Which orbitals give the best lower bound from a few operators: 5 electrons in 4 orbitals of OF at 1.14 Å

OF, with its nuclei 1.14 Å apart along z. We keep 5 electrons in 4 atom-centred combinations of ROHF/cc-pVTZ orbitals of the doublet, and freeze the other 12. They are 1 = sp(O→F), 2 = sp(F→O), 3 = p(O), 4 = p(F).

Let a_p and b_p remove an up and a down electron from orbital p, and E_pq = a_p†a_q + b_p†b_q. Then H = Σ h_pq E_pq + ½ Σ (pq|rs) (E_pq E_rs − δ_qr E_ps) is defined by these rounded integrals, with h_pq = h_qp and (pq|rs) = (qp|rs) = (rs|pq). Any others are set to zero. That can drop small repulsion integrals, apart from their mean field, which we add to h. With that and the rounding, this H is only a model of the active space. Energies are in millihartree.
h11 = −3320, h22 = −4105, h33 = −2827, h44 = −3492, h12 = −814, h34 = −180
(11|11) = 1030, (11|22) = 657, (11|33) = 812, (11|44) = 504, (22|22) = 1215, (22|33) = 496, (22|44) = 917, (33|33) = 843, (33|44) = 415, (44|44) = 930
(12|12) = 24, (13|13) = 70, (14|14) = 5, (23|23) = 3, (24|24) = 87, (34|34) = 4
(11|12) = 50, (11|34) = 8, (22|12) = 40, (22|34) = 10, (33|12) = 15, (33|34) = −4, (44|12) = 9
(12|34) = 7, (13|14) = 10, (13|23) = 4, (13|24) = 19, (14|23) = 3, (14|24) = 6, (23|24) = 9

E₀ is the lowest energy of this finite-basis H for 5 electrons with total spin 1/2. ⟨H⟩ is linear in the moments γ_pq = ⟨E_pq⟩ and Γ(pq|rs) = ⟨E_pq E_rs⟩ − δ_qr γ_ps, the spin-free one- and two-electron reduced density matrices (RDMs). As H is real, we can take the state to be real, with γ_pq = γ_qp and Γ(pq|rs) = Γ(rs|pq) = Γ(qp|sr). Minimizing ⟨H⟩ over all values of the moments that meet a chosen set of necessary conditions is a semidefinite program, and gives a lower bound (the variational 2-RDM method, or bootstrap).

Our operators are the excitations E_pq, the triplet excitations M_pq = √6 b_p†a_q, the singlet pairs S_pq = b_q a_p + b_p a_q, the triplet pairs T_pq = √6 a_q a_p, the hole pairs S† and T†, and c_p = √2 a_p and c†. The square roots only clear fractions. Averaging a state over all directions of its spin leaves γ and Γ unchanged, so we always do so, for trial states too. Then γ and Γ determine the averages of our operators' products. Normal ordering gives
⟨E_pq†E_rs⟩ = δ_pr γ_qs + Γ(qp|rs)
⟨M_pq†M_rs⟩ = 3δ_pr γ_qs − Γ(qp|rs) − 2Γ(qs|rp)
⟨S_pq†S_rs⟩ = Γ(pr|qs) + Γ(ps|qr)
For holes, add 2δ_pq w_rs + 2δ_rs w_pq − δ_ps w_rq − δ_rq w_ps to each Γ(pq|rs), where w = δ − γ.

The N-representability conditions that we impose are:
- Sum rules, two for the number of electrons and one for the total spin: Σ γ_pp = 5, Σ_r Γ(pq|rr) = 4γ_pq and Σ Γ(pq|qp) = −4.
- Box bounds: 0 ≤ γ_pp ≤ 2, 0 ≤ Γ(pp|qq) ≤ 4, and any other γ is within ±1 and Γ within ±2.
- ⟨A†A⟩ ≥ 0 for each single operator A above.
- The square O†O has ⟨O†O⟩ ≥ 0 for every real combination O of the operators in a chosen basis, so that their moment matrix ⟨A†B⟩ is positive semidefinite. It has a block for each type of operator, and the constant 1 counts as type E. Complete blocks give the P (S, T), Q (S†, T†) and G (E, M) conditions.

This H is small enough to diagonalize, so we do that first. To make a trial state, we take the main kets of the exact lowest state, and optimize and round their amplitudes. This trial state, which we don't normalize, gives an upper bound. In its kets, pq creates the singlet pair a_p†b_q† + a_q†b_p†, pp creates a_p†b_p†, and a lone p creates a_p†.
ψ = 50|12 44 3⟩ + 49|22 44 3⟩ + 36|11 44 3⟩ − 27|22 33 4⟩ − 20|12 33 4⟩ − 11|11 33 4⟩ + 2|13 44 2⟩ − |11 22 3⟩
Its energy is U ≈ −12141.667, and its correlation energy, counted from the determinant of its most occupied natural orbitals, is 30. The orbitals hold 0.83, 1.17, 1.16 and 1.84 electrons. By the gap we mean U minus the lower bound, and by a gain or loss a rise or fall of the lower bound. We also solve with complete blocks beforehand, and use that bound and E₀ to judge our progress and decide when to stop.

We start with these operators in the basis:
Complete blocks: T†
The bound is then −13731.

A complete block is the same condition in any orbitals, but a few operators are not, and nor are the box bounds. We add up to 19 operators in these orbitals, and then start again in localized orbitals that span the same space. To set that budget, we made a first run in each set of orbitals, not shown here. Each could go past 15 operators while its gap was still large, but had to stop once it had 27 or more. They added 22 and 19 respectively. We took the smallest number, but at least 15. At each step we look for single operators or small groups that would rule out the current minimizer, and shortlist them, mainly by cheap estimates that use ψ. We try each candidate by solving again, and keep the one that raises the bound most per operator. Those that we show or work through are picked afterwards: the winner, and a sample that favours large gains and violations. Choices are made before rounding, and ties or very near ties are broken arbitrarily. Gains, losses and computed bounds follow from the rounded gaps, so a very small gain or loss shows as zero. Moments, matrix entries, weights and other diagnostics are each rounded from unrounded values, so they can disagree in the last digits, or show as zero when small. Numbers are computed in floating point unless they are called proved. Proved bounds are rounded outwards, and the windows between them come from the printed numbers, as do percentages. By the minimizer we mean the optimal moments, taken near their analytic centre if they aren't unique.

In tables, O combines the new operators, and perhaps some already in the basis, so that its square has a negative average at the minimizer.

Steps 1 to 3, showing only what we keep:
step | gap | add | O | ⟨O†O⟩ | in ψ | gain
1 | 1589 | S22†, S44† | S22† + S44† | −8.0 | 0.53 | 174
2 | 1415 | S11†, S12†, S33†, S34† | S11† + S12† + 0.6 S33† + 0.5 S34† | −28 | <0.1 | 574
3 | 841 | S13†, S14†, S23†, S24† | S13† + S24† + 0.9 S14† + 0.9 S23† | −28 | <0.1 | 784

The dual solution is a certificate: it writes ⟨H⟩ as the bound plus nonnegative terms, such as weighted squares. A term's slack is its value in ψ, so the slacks add up to the gap and show where the bound, or ψ, falls short. In a tight certificate, an operator's square can therefore have a large weight only if the operator nearly annihilates ψ. A certificate's split into squares isn't unique, so squares that we quote in different places can come from different splits. If a square averages to −v at the minimizer, forcing it up to zero should raise the bound by about kv²/2, where k is its stiffness. A new operator often gains more than that, since it allows other squares too. One extra solve gives the stiffness of every square: 1/k = gᵀ(∇²Φ)⁻¹g, where g is the gradient of that average with respect to the independent moments, and Φ = −μ Σ log det is the interior-point solver's barrier, summed over the blocks and scalar inequalities, at the central path's point with μ = gap/200. These estimates can be a poor guide, so we leave them out at steps where box bounds account for much of the gap.

Step 4. The gap is 57.2. We try 22 candidates, and show 9.
Slack in each block or other part of the certificate, leaving out any that rounds to zero: single operators 4, S† 35, T† 18.
Terms with most slack, taking at most one from each block: the square of S22† + 0.45 S12† + 0.27 S33† + 0.17 S44† + … with weight 179 has 22; the square of T13† + 0.88 T23† + 0.25 T14† + 0.18 T24† with weight 203 has 15.
(a) The minimizer has Γ(11|12) = 0.18 (0.39 in ψ; coefficient 100 in ⟨H⟩, counting every term with this moment), Γ(11|11) = 0.46 (0.28 in ψ), Γ(11|22) = 0.74 (0.55 in ψ), γ11 = 0.83, γ12 = 0.95, γ22 = 1.17 and Γ(12|21) = 0.74. For O = M11 − M12,
⟨O†O⟩ = [3γ11 − 3Γ(11|11)] + [3γ22 − 2Γ(11|22) − Γ(12|21)] − 2[3γ12 − 3Γ(11|12)] = 1.11 + 1.29 − 4.62 = −2.22, against 0.03 in ψ.
Adding M11 and M12 would give the enlarged matrix the lowest eigenvalue −1.1, whose eigenvector's square has stiffness 40, which suggests a gain of 24. They gain 20.2.
(b) The minimizer has Γ(11|44) = 1.41 (1.56 in ψ), Γ(22|44) = 1.95 (2.11 in ψ), Γ(14|42) = −0.84 (−0.90 in ψ; coefficient 12 in ⟨H⟩), Γ(12|44) = 1.80, Γ(14|41) = −0.80 and Γ(24|42) = −1.00. For O = S14 − 0.8 S24,
⟨O†O⟩ = [Γ(11|44) + Γ(14|41)] + 0.64[Γ(22|44) + Γ(24|42)] − 1.6[Γ(12|44) + Γ(14|42)] = 0.61 + 0.61 − 1.54 = −0.32, against 0.025 in ψ.
Adding S14 and S24 would give eigenvalue −0.19 and stiffness 380, so we expect 6.9. They gain 4.7.
Gains from other candidates: E31 and E32 → 8.8; E31 and E42 → 6.7; M11, M12 and M21 → 20.8; M11, M12 and M33 → 20.5; M11 and M22 → 14.7; M12, M21 and M33 → 6.2; S13 and S23 → 9.9.
We keep M11 and M12. The operator M12 − 1.2 M11 takes an electron from the antibonding combination of sp(F→O) and sp(O→F), φ2 − 1.2φ1 (where φ_p is orbital p), which holds only 0.016 electrons. So its square averages to only 0.066 in ψ, against 1.9 for M12 alone. The new certificate has M12 in the square of M12 − 0.94 M11, with weight 32.

Step 5. The gap is 37.0. We try 20 candidates, and show 5.
Slack by part: single operators 0.2, M 1.5, S† 20.7, T† 14.6.
Terms with most slack: the square of S12† + 0.95 S22† + 0.54 S11† + 0.45 S33† + … with weight 155 has 10; the square of T13† + 0.83 T23† + 0.41 T14† + 0.06 T24† with weight 175 has 8.
The off-diagonal moments that lower the minimizer's energy most, relative to ψ, are γ34 = 0.396 (0.362 in ψ; coefficient −360 in ⟨H⟩), Γ(13|13) = −0.08 (0.00 in ψ; coefficient 70 in ⟨H⟩), Γ(11|12) = 0.362 (0.391 in ψ; coefficient 100 in ⟨H⟩) and Γ(13|24) = −0.05 (0.00 in ψ; coefficient 38 in ⟨H⟩).
Gains from some candidates: E11, E12, E21 and E44 → 5.8; M21 → 0.6; M22 → 0.6; S11, S12, S33 and S34 → 2.5; S13 and S23 → 0.2.
A larger group can help where its members can't. So when progress is slow, we may also add many of a block's operators at once, and repeatedly drop those that the certificate needs least. Of the groups along the way that are small enough for one step (never over 14) and keep over 15% of the gain that the pruning starts with, we take the one that gains most per operator. Blocks that are hardly violated or lack fewer than four operators are left out. A dash means that the operators added gain too little to be worth pruning, or that pruning left no such group.
block | lowest eigenvalue if complete | missing operators | gain from all | group left by pruning | its gain | per operator
E | −0.080 | 17 | 32.9 | 1, E12, E21, E22, E43, E44 | 18.9 | 3.2
M | −0.11 | 14 | 3.0 | – | – | –
S | −0.24 | 10 | 3.0 | – | – | –
We keep the constant, E12, E21, E22, E43 and E44.

Step 6. The gap is 18.06. We try 9 candidates, and show 5.
Terms with most slack: the square of S33† + 0.96 S12† + 0.84 S11† + 0.6 S22† + … with weight 49 has 6.6; the square of T23† + 0.72 T13† − 0.38 T14† − 0.28 T24† with weight 122 has 3.1; the square of E22 + 0.47 E44 − 0.44 E43 − 2.03 + … with weight 551 has 2.3.
Off the diagonal, the energy is lowered most by Γ(13|31) = −0.67 (−0.50 in ψ; coefficient 70 in ⟨H⟩), Γ(13|13) = −0.11 (0.00 in ψ; coefficient 70 in ⟨H⟩) and Γ(13|24) = −0.06 (0.00 in ψ; coefficient 38 in ⟨H⟩).
add | lowest eigenvector of the enlarged matrix | eigenvalue −v | eigenvector's square in ψ | k | kv²/2 | gain
E11 | 0.7 E11 + 0.4 E21 − 0.4 E12 − 0.3 E22 + … | −0.025 | 0.0039 | 18000 | 5.6 | 5.81
M21 | 0.8 M21 + 0.5 M12 + … | −0.082 | 0.028 | 500 | 1.7 | 3.19
M22 | 0.7 M22 + 0.7 M11 + … | −0.059 | 0.0032 | 940 | 1.6 | 5.32
M33 | 0.7 M12 − 0.7 M11 + 0.2 M33 | −0.075 | 0.078 | 1300 | 3.7 | 2.93
M44 | 0.7 M12 − 0.7 M11 − 0.4 M44 | −0.10 | 0.084 | 420 | 2.1 | 2.88
We keep E11, which counts the electrons in sp(O→F). The operator E11 − 0.8 E12 takes an electron from the antibonding combination of sp(O→F) and sp(F→O), φ1 − 0.8φ2, which holds only 0.017 electrons. So its square averages to only 0.034 in ψ, against 1.1 for E11 alone. The new certificate has E11 in the square of E22 − 0.62 E21 + 0.51 E12 − 0.42 E11 − 1.58 + …, with weight 333, and its cross terms with E11 supply 30 of the coefficient 100 of Γ(11|12) in ⟨H⟩.

With 19 operators added, the bound is −12153.92 and the gap is 12.25.

The sum-of-squares certificate for the conditions that we chose, rounded to rational numbers and verified in exact arithmetic, proves E₀ ≥ −12153.92. These are some of its main squares:
weight | operator | slack
333 | E22 − 0.62 E21 + 0.54 E44 − 1.58 + … | 1.0
161 | S12† + 0.86 S22† + 0.42 S11† + 0.06 S34† + … | 0.5
160 | T23† + 0.61 T13† − 0.49 T14† | 2.0
The operator E22 − 1.2 E21 takes an electron from the antibonding combination of sp(F→O) and sp(O→F), φ2 − 1.2φ1, which holds only 0.016 electrons. So its square averages to only 0.058 in ψ, against 1.8 for E22 alone.
The operator S12† + 1.2 S22† puts an electron into the bonding combination of sp(O→F) and sp(F→O), φ1 + 1.2φ2, which already holds 1.98 electrons. So its square averages to only 0.031 in ψ, against 1.1 for S12† alone.
The operator T23† + 0.8 T13† puts an electron into the bonding combination of sp(F→O) and sp(O→F), φ2 + 0.8φ1, which already holds 1.98 electrons. So its square averages to only 0.028 in ψ, against 1.1 for T23† alone.

With the trial state, we have proved −12153.92 ≤ E₀ ≤ −12141.66, a window of 12.26, or 41% of ψ's correlation energy. Our earlier diagonalization gave E₀ ≈ −12141.89, so the lower bound is off by 12.03 and the upper by 0.23.

Now take localized orbitals. In terms of the first set of orbitals χ, they are:
1 = σ(O–F) ≈ 0.65χ1 + 0.76χ2
2 = π(O–F) ≈ 0.36χ3 + 0.93χ4
3 = π*(O–F) ≈ 0.93χ3 − 0.36χ4
4 = σ*(O–F) ≈ 0.76χ1 − 0.65χ2
The integrals are rounded afresh, so E₀ may change a little:
h11 = −4580, h22 = −3525, h33 = −2793, h44 = −2845, h14 = 250, h23 = 91
(11|11) = 1022, (11|22) = 751, (11|33) = 645, (11|44) = 861, (22|22) = 812, (22|33) = 518, (22|44) = 668, (33|33) = 755, (33|44) = 665, (44|44) = 814
(12|12) = 69, (13|13) = 24, (14|14) = 228, (23|23) = 108, (24|24) = 33, (34|34) = 39
(11|14) = −68, (11|23) = −25, (22|14) = −155, (22|23) = −132, (33|14) = 111, (33|23) = 98, (44|14) = −8
(12|13) = 7, (12|24) = −28, (12|34) = 34, (13|24) = 19, (13|34) = 23, (14|23) = 121

As before, we first diagonalize H, solve with complete blocks, and make a trial state:
ψ = 200|11 22 3⟩ − 14|22 44 3⟩ + 9|14 33 2⟩ − 8|11 33 2⟩ − 3|11 44 3⟩ − 3|13 22 4⟩ − 2|12 33 4⟩ − |33 44 2⟩
Its energy is U ≈ −12137.812, and its correlation energy, counted from its first ket, is 29. The orbitals hold 1.98, 1.99, 1.01 and 0.02 electrons.

With the same starting basis, the bound is −17235.

Step 1. The gap is 5097. We try 22 candidates, and show 13.
(a) The minimizer has Γ(12|12) = −2 (0.00 in ψ; coefficient 69 in ⟨H⟩) and Γ(12|13) = −2 (0.00 in ψ; coefficient 14 in ⟨H⟩). For A = M12, B = M13 and C = M21,
⟨A†A⟩ = 3γ22 − 2Γ(11|22) − Γ(12|21) = 0
⟨A†B⟩ = 3γ23 − 2Γ(11|23) − Γ(12|31) = −6, ⟨B†B⟩ = 3γ33 − 2Γ(11|33) − Γ(13|31) = 0
⟨A†C⟩ = −3Γ(12|12) = 6, ⟨B†C⟩ = −3Γ(12|13) = 6, ⟨C†C⟩ = 3γ11 − 2Γ(11|22) − Γ(12|21) = 0
So O = A + B − C has ⟨O†O⟩ = −36, against 0.1 in ψ.
Adding M12, M13 and M21 would constrain Γ(12|12) and Γ(12|13), whose box-bound terms have slack 138 + 28 = 166. They gain 170.
(b) The minimizer has Γ(14|22) = 2 (0.02 in ψ; coefficient −310 in ⟨H⟩), Γ(12|24) = 2 (−0.01 in ψ; coefficient −56 in ⟨H⟩), γ11 = 2, γ14 = 0, γ44 = 0, Γ(11|22) = 4, Γ(12|21) = −2, Γ(22|44) = 0 and Γ(24|42) = 0. For O = M21 + M24,
⟨O†O⟩ = [3γ11 − 2Γ(11|22) − Γ(12|21)] + [3γ44 − 2Γ(22|44) − Γ(24|42)] + 2[3γ14 − Γ(12|24) − 2Γ(14|22)] = 0.00 + 0.00 − 12.00 = −12.00, against less than 0.1 in ψ.
Adding M21 and M24 would constrain Γ(14|22) and Γ(12|24), whose box-bound terms have slack 338 + 224 = 562. They gain 698.
(c) The minimizer has Γ(14|33) = −2 (0.00 in ψ; coefficient 222 in ⟨H⟩) and Γ(13|34) = −2 (−0.03 in ψ; coefficient 46 in ⟨H⟩). For A = S13† and B = S34†,
⟨A†A⟩ = 2 − γ11 − γ33 + Γ(11|33) + Γ(13|31) = 0
⟨A†B⟩ = −γ14 + Γ(13|34) + Γ(14|33) = −4, ⟨B†B⟩ = 2 − γ33 − γ44 + Γ(33|44) + Γ(34|43) = 1
So O = A + 0.9B has ⟨O†O⟩ = −6.4, against 0.75 in ψ.
Adding S13† and S34† would constrain Γ(14|33) and Γ(13|34), whose box-bound terms have slack 612 + 91 = 703. They gain 657.
Gains from other candidates: E14, E23 and E32 → 1362; M11 and M23 → 4; M12, M13 and M34 → 308; M12 and M43 → 596; M13 and M43 → 750; M21 and M34 → 620; S13 and S34 → 724; S12† and S24† → 698; S12† and S34† → 538; S14†, S22† and S23† → 769.
We keep E14, E23 and E32. To see why E14 and E32 go together, note that E14|14 33 2⟩ = −2 E32|11 22 3⟩ and E14|12 33 4⟩ = E32|11 22 3⟩. In ψ, |14 33 2⟩, |12 33 4⟩ and |11 22 3⟩ have amplitudes 9, −2 and 200, so they cancel in E14 + 0.1 E32. Its square averages to 0.010 in ψ, against 0.020 for E14 alone. The new certificate has E32 in the square of E14 + 0.39 E23 + 0.21 E32, with weight 672, and its cross terms with E32 supply all of the coefficient 108 of Γ(23|23) in ⟨H⟩.

Step 2. The gap is 3735. We try 22 candidates, and show 6.
Off the diagonal, the energy is lowered most by Γ(14|22) = 2 (0.02 in ψ; coefficient −310 in ⟨H⟩), Γ(22|23) = 2 (0.04 in ψ; coefficient −264 in ⟨H⟩) and Γ(14|33) = −2 (0.00 in ψ; coefficient 222 in ⟨H⟩).
add | O | ⟨O†O⟩ | in ψ | gain
E11, E33, E41 | E14 + 0.9 E33 + 0.8 E41 − 0.6 E11 | −13 | 1.2 | 1659
E22, E33 | E23 + 0.8 E33 − 0.5 E22 | −5.1 | 0.04 | 2136
E33 | E33 + 0.8 E14 + 0.8 E23 | −5.3 | 1.1 | 1177
M12, M13, M21 | M12 + M13 − M21 | −36 | 0.1 | 169
M12, M13, M34 | M12 + M13 − M34 | −36 | 0.1 | 307
S13†, S34† | S13† + 0.9 S34† | −6.4 | 0.75 | 623
We keep E33, which counts the electrons in π*(O–F).

Step 3. The gap is 2558. We try 22 candidates, and show 11.
(a) The minimizer has Γ(22|23) = 2 (0.04 in ψ; coefficient −264 in ⟨H⟩) and Γ(14|22) = 2 (0.02 in ψ; coefficient −310 in ⟨H⟩). For A = E23, B = E14 and C = E22,
⟨A†A⟩ = γ33 + Γ(23|32) = 0.08
⟨A†B⟩ = Γ(14|32) = 0.08, ⟨B†B⟩ = γ44 + Γ(14|41) = 0.09
⟨A†C⟩ = γ23 + Γ(22|23) = 2.19, ⟨B†C⟩ = Γ(14|22) = 2, ⟨C†C⟩ = γ22 + Γ(22|22) = 3.83
So O = A + 0.9B − 0.7C has ⟨O†O⟩ = −3.4, against 1.9 in ψ.
Adding E22 would constrain Γ(14|22) and Γ(22|23), whose box-bound terms have slack 462 + 447 = 909. It gains 959.
(b) The minimizer has Γ(13|43) = −2 (0.00 in ψ; coefficient 46 in ⟨H⟩) and Γ(13|42) = −2 (0.00 in ψ; coefficient 38 in ⟨H⟩). For A = M34, B = M12 and C = M13,
⟨A†A⟩ = 3γ44 − 2Γ(33|44) − Γ(34|43) = 0.09
⟨A†B⟩ = −Γ(12|43) − 2Γ(13|42) = 6, ⟨B†B⟩ = 3γ22 − 2Γ(11|22) − Γ(12|21) = 0.11
⟨A†C⟩ = −3Γ(13|43) = 6, ⟨B†C⟩ = 3γ23 − 2Γ(11|23) − Γ(12|31) = −1.82, ⟨C†C⟩ = 3γ33 − 2Γ(11|33) − Γ(13|31) = 0.11
So O = A − 0.8B − 0.8C has ⟨O†O⟩ = −21, against 0.1 in ψ.
Adding M12, M13 and M34 would constrain Γ(12|43), Γ(13|42) and Γ(13|43), whose box-bound terms have slack 108 + 104 + 92 = 304. They gain 308.
Gains from other candidates: E44 → 248; M14 and M41 → 410; M14 and M44 → 240; M22 and M32 → 411; M23 and M44 → 60; S11 and S44 → 378; S14, S33 and S44 → 403; S11† and S44† → 406; S14†, S22† and S23† → 582.
We keep E22, which counts the electrons in π(O–F). Note that E33|11 22 3⟩ = 0.5 E22|11 22 3⟩. So this ket of ψ is annihilated by E33 − 0.5 E22. Its square averages to 0.015 in ψ, against 1.0 for E33 alone. The new certificate has E22 in the square of E14 + 0.61 E23 + 0.56 E33 − 0.38 E22 + …, with weight 309, and its cross terms with E22 supply −234 of the coefficient −310 of Γ(14|22) in ⟨H⟩.

Step 4. The gap is 1599. We try 22 candidates, and show 10.
Slack by part: box bounds 1509, single operators 9, E 61, T† 20.
Terms with most slack: 228(2 + Γ(14|14)) has 425; 116(2 + Γ(14|44)) has 233.
(a) The minimizer has Γ(23|44) = −2 (0.00 in ψ; coefficient 0 in ⟨H⟩), Γ(24|43) = −2 (0.00 in ψ; coefficient 0 in ⟨H⟩), γ44 = 0.02, Γ(22|44) = 0.02, Γ(24|42) = −0.01, Γ(33|44) = 0.01 and Γ(34|43) = −0.01. For O = M24 − M34,
⟨O†O⟩ = [3γ44 − 2Γ(22|44) − Γ(24|42)] + [3γ44 − 2Γ(33|44) − Γ(34|43)] + 2[2Γ(23|44) + Γ(24|43)] = 0.03 + 0.05 − 12.00 = −11.92, against less than 0.1 in ψ.
Adding M24 and M34 would constrain Γ(23|44) and Γ(24|43), whose box-bound terms have slack 70 + 2 = 72. They gain 56.
(b) The minimizer has Γ(14|14) = −2 (−0.14 in ψ; coefficient 228 in ⟨H⟩), γ11 = 1.98 and Γ(14|41) = 0.01. For O = E14 + 0.6 E41,
⟨O†O⟩ = [γ44 + Γ(14|41)] + 0.36[γ11 + Γ(14|41)] + 1.2Γ(14|14) = 0.03 + 0.72 − 2.40 = −1.65, against 0.57 in ψ.
Adding E41 would constrain Γ(14|14), whose box-bound term has slack 425. It gains 415.
(c) The minimizer has Γ(11|14) = 2 (0.01 in ψ; coefficient −136 in ⟨H⟩), γ14 = −0.11, Γ(11|11) = 1.97 and Γ(11|44) = 0.01. For O = M11 + M14,
⟨O†O⟩ = [3γ11 − 3Γ(11|11)] + [3γ44 − 2Γ(11|44) − Γ(14|41)] + 2[3γ14 − 3Γ(11|14)] = 0.03 + 0.03 − 12.66 = −12.60, against less than 0.1 in ψ.
Adding M11 and M14 would constrain Γ(11|14), whose box-bound term has slack 7. They gain 11. The new minimizer satisfies this square mainly by moving Γ(11|14) from 2 to −0.74.
Gains from other candidates: E44 → 305; M14 and M41 → 404; M14 and M44 → 233; S11, S33 and S44 → 493; S11†, S22† and S44† → 615; S11† and S44† → 412; S14† and S23† → 211.
We keep E41, which moves an electron from σ(O–F) to σ*(O–F).

Steps 5 to 13, showing only what we keep:
step | gap | add | O | ⟨O†O⟩ | in ψ | gain
5 | 1184 | E44 | E44 + 0.7 E14 + 0.7 E23 | −5.5 | 0.04 | 298
6 | 886 | S14†, S22†, S23† | S14† − 0.8 S22† + 0.8 S23† | −15 | <0.1 | 364
7 | 522 | S11† | S11† + S22† | −8.0 | 0.03 | 182
8 | 340 | S33† | S11† + S33† | −8.0 | 0.02 | 146
9 | 193.6 | S44† | S22† + 0.6 S44† | −3.4 | 1.4 | 153.7
10 | 39.9 | S12†, S34† | S12† + 0.5 S34† | −0.40 | 0.19 | 18.1
11 | 21.75 | S13† | S13† + 0.4 S34† | −0.16 | 0.14 | 9.22
12 | 12.53 | S24† | S24† + 0.5 S34† | −0.36 | 0.21 | 4.65
13 | 7.88 | S33, S44 | S33 + S44 | −0.61 | 0.047 | 2.64

With 19 operators added, the bound is −12143.05 and the gap is 5.24.

The sum-of-squares certificate for the conditions that we chose, rounded to rational numbers and verified in exact arithmetic, proves E₀ ≥ −12143.06. These are some of its main squares:
weight | operator | slack
665 | E14 + 0.35 E23 + 0.15 E33 + 0.1 E41 + … | 0.9
441 | S12† − 0.12 S24† + 0.07 S34† + … | 0.02
245 | S11† − 0.11 S14† + 0.09 S44† + 0.07 S22† + … | 0.4

With the trial state, we have proved −12143.06 ≤ E₀ ≤ −12137.81, a window of 5.25, or 18% of ψ's correlation energy. Our earlier diagonalization gave E₀ ≈ −12138.00, so the lower bound is off by 5.06 and the upper by 0.19.

Each set of orbitals has its own trial state, and complete blocks would leave them gaps of 1.914 and 1.919. So to compare them, we give how far each gap is above that:
operators added, at most | atom-centred orbitals | localized orbitals
0 | 1587 | 5095
4 | 1413 | 2556
8 | 839 | 884
11 | 55.3 | 338
15 | 35.1 | 19.83
19 | 10.34 | 3.32